The best order of 4 unequal parallel dipoles in a linear harmonic trap

4 classical particles move on the x axis: 2 of kind A (moment q = 1, trap energy 0.5x²), 1 of kind B (moment q = 3, trap energy 1.5x² − 1.5x) and 1 of kind C (moment q = 4, trap energy 2x² − 2x). A pair at distance r adds qq′/r³. Find the order in the ground state, and enclose its energy E₀.

Bounds, including the cost of other orders, are rounded outwards (lower ones down, upper ones up), and the closest rival's energy down and its slack up. Percentages come from the printed bounds.

In a fixed order each pair energy is convex in x′ − x, so it lies above its tangent at trial positions, a constant force 3qq′/r⁴. The particles then decouple. With G the net force on one from the others and the linear term, minimizing kx²/2 − Gx, where k = q, gives E ≥ E_trial − Σ (kx − G)²/(2k) for that whole order. Take AACB at −2.27, −1.15, 0.26, 1.96. For each later particle, a row gives the distance, the pair energy and the force on that particle.
A₁ | 1.12, 0.7118, 1.907 | 2.53, 0.247, 0.293 | 4.23, 0.0396, 0.028
A₂ | 1.41, 1.4269, 3.036 | 3.11, 0.0997, 0.096
C₃ | 1.7, 2.4425, 4.31
particle | G | kx | slack
A₁ | −2.228 | −2.27 | 0.00088
A₂ | −1.225 | −1.15 | 0.0028
C₃ | 1.019 | 1.04 | 5.5×10⁻⁵
B₄ | 5.934 | 5.88 | 0.00049
The rows' pair energies sum to 0.9984 + 1.5266 + 2.4425, and the trap adds 5.6753. The minimum for AACB is therefore in [10.6385, 10.6429].

trial for AACB | lower | upper | gap/E₀
equal spacing 1.4 from −2.4, matched to the equilibrium | 0.2 | 12 | 111%
equilibrium rounded to 0.1 | 10.26 | 10.69 | 4.0%
equilibrium rounded to 0.01 | 10.6385 | 10.6429 | 0.041%
equilibrium rounded to 0.001 | 10.642546 | 10.642582 | 0.00034%

The closest rival, AABC, taken at −2.34, −1.24, 0.06, 1.73, has the unbalanced forces −0.024, −0.016, 0.114, −0.094, so it can't go below its energy less its slack, 11.070 − 0.004 = 11.066. Certifying all 12 orders at their equilibria, in interval arithmetic, took under 0.01 s.
rank | order | spacings | E, at least
1 | AACB | 1.11, 1.41, 1.70 | 10.642578
2 | AABC | 1.10, 1.30, 1.66 | 11.069
3 | ABCA | 1.48, 1.65, 1.48 | 11.95
4 | ACBA | 1.60, 1.64, 1.37 | 12.04
5 | ACAB | 1.58, 1.27, 1.24 | 12.35
6 | ABAC | 1.45, 1.18, 1.30 | 12.52
7 | BACA | 1.20, 1.28, 1.47 | 14.21
8 | BCAA | 1.66, 1.30, 1.05 | 14.71
9 | CABA | 1.25, 1.19, 1.35 | 14.88
10 | BAAC | 1.16, 0.89, 1.27 | 15.17
11 | CBAA | 1.61, 1.20, 1.04 | 15.30
12 | CAAB | 1.22, 0.89, 1.20 | 15.58
The first equilibrium's energy is at most 10.642579. So 10.642578 ≤ E₀ ≤ 10.642579, and the ground state is AACB. Any other order costs at least 0.42 more, about 3.9% of E₀.